Slowest relaxation of a stirred mixture of 2 species

N particles react by
2A ⇌ A + B, k = 2 forward, 1 back
2A ⇌ 2B, k = 8 forward, 2 back
A + B ⇌ 2B, k = 6 forward, 3 back
at rates k·nn′/N, or k·n(n − 1)/N for like reactants. Bound the master equation's least nonzero decay rate Δ, over all compositions, as N → ∞.

All bounds are rounded outwards (lower ones down, upper ones up). The percentage width comes from the printed bounds.

Write dp/dt = −Hp/N. Detailed balance holds at A:B = 1:2, so H is similar to a sum of positive terms hᵢⱼ, one for each pair of particles. Two particles: H = [[20,−1,−4], [−4,7,−6], [−16,−6,10]] on AA,AB,BB. So a pair term has norm at most 24.521.

Upper bounds. The fractions obey a′ = −18a² − 5ab + 7b², b′ = 18a² + 5ab − 7b². Near an equilibrium, linear observables are eigenfunctions up to an error of order 1/√N, so each nonzero eigenvalue x of the linearized dynamics is at least Δ. Its matrix is minus the Jacobian. For example, by composition A:B,
1:2 has [[46,−23], [−46,23]]/3, x(x − 23) = 0, so Δ ≤ 23.

Lower bounds. H² sums products of pair terms that coincide (≥ 0), share one particle (T) or are disjoint (R ≥ 0). If T + tR ≥ κH for n particles and some fixed t, averaging over the n-subsets of N particles gives T + tR(n − 3)/(N − 3) ≥ κH(N − 2)/(n − 2). For large N the left side is at most H², so Δ ≥ κ/(n − 2). For n = 3, κ is the least generalized eigenvalue away from the zero mode. On the class of connected states on which H acts:
AAA,AAB,ABB,BBB: H = [[60,−2,−4,0], [−12,34,−8,−12], [−48,−16,24,−18], [0,−16,−12,30]], T = [[2412,−118,−206,96], [−708,854,−180,−282], [−2472,−360,734,−522], [768,−376,−348,708]], (2κ − 51)(5κ² − 319κ + 4532) = 0, κ = 21.35
So Δ ≥ 21.3.
For n = 4, t = 1, κ is the least generalized eigenvalue away from the zero mode. On the class of connected states on which H acts:
AAAA,AAAB,AABB,ABBB,BBBB: H = [[120,−3,−4,0,0], [−24,81,−10,−12,0], [−96,−30,58,−21,−24], [0,−48,−28,51,−36], [0,0,−16,−18,60]], T + R = [[12048,−474,−568,120,96], [−3792,5838,−860,−1032,672], [−13632,−2580,3996,−1230,−1392], [3840,−4128,−1640,3546,−2808], [1536,1344,−928,−1404,3432]], κ = 44.50
So Δ ≥ 22.2.

Lower bounds on Δ as n grows. Knabe's version uses only the n-particle gap ε and the pair term's norm, and the other columns are κ/(n − 2):
n | largest matrix | gap ε of H ≥ | Knabe (ε − 24.521)/(n − 2) | t = 0 | t = 1 | t = 100 | seconds
3 | 4 | 37.04 | 12.519 | 21.3 | 21.3 | 21.3 | 0.01
4 | 5 | 67.46 | 21.4695 | 21.49 | 22.24 | 22.985 | 0.02
5 | 6 | 90.88 | 22.1 | 21.5 | 22.51 | 22.9930 | 0.02
7 | 8 | 137 | 22.4958 | 21.5 | 22.71 | 22.9965 | 0.01
10 | 11 | 206.1 | 22.6 | 21.5 | 22.82 | 22.9980 | 0.01
15 | 16 | 321.2 | 22.8 | 21.5 | 22.89 | 22.9988 | 0.02
25 | 26 | 551.2 | 22.8 | 21.5 | 22.939 | 22.9993 | 0.02

So 22.9993 ≤ Δ ≤ 23, a width of 0.0030% of the upper bound. A worst state (uncertified) at n = 25, t = 100 has mean composition 35:65%, against 33:67% for the best equilibrium above.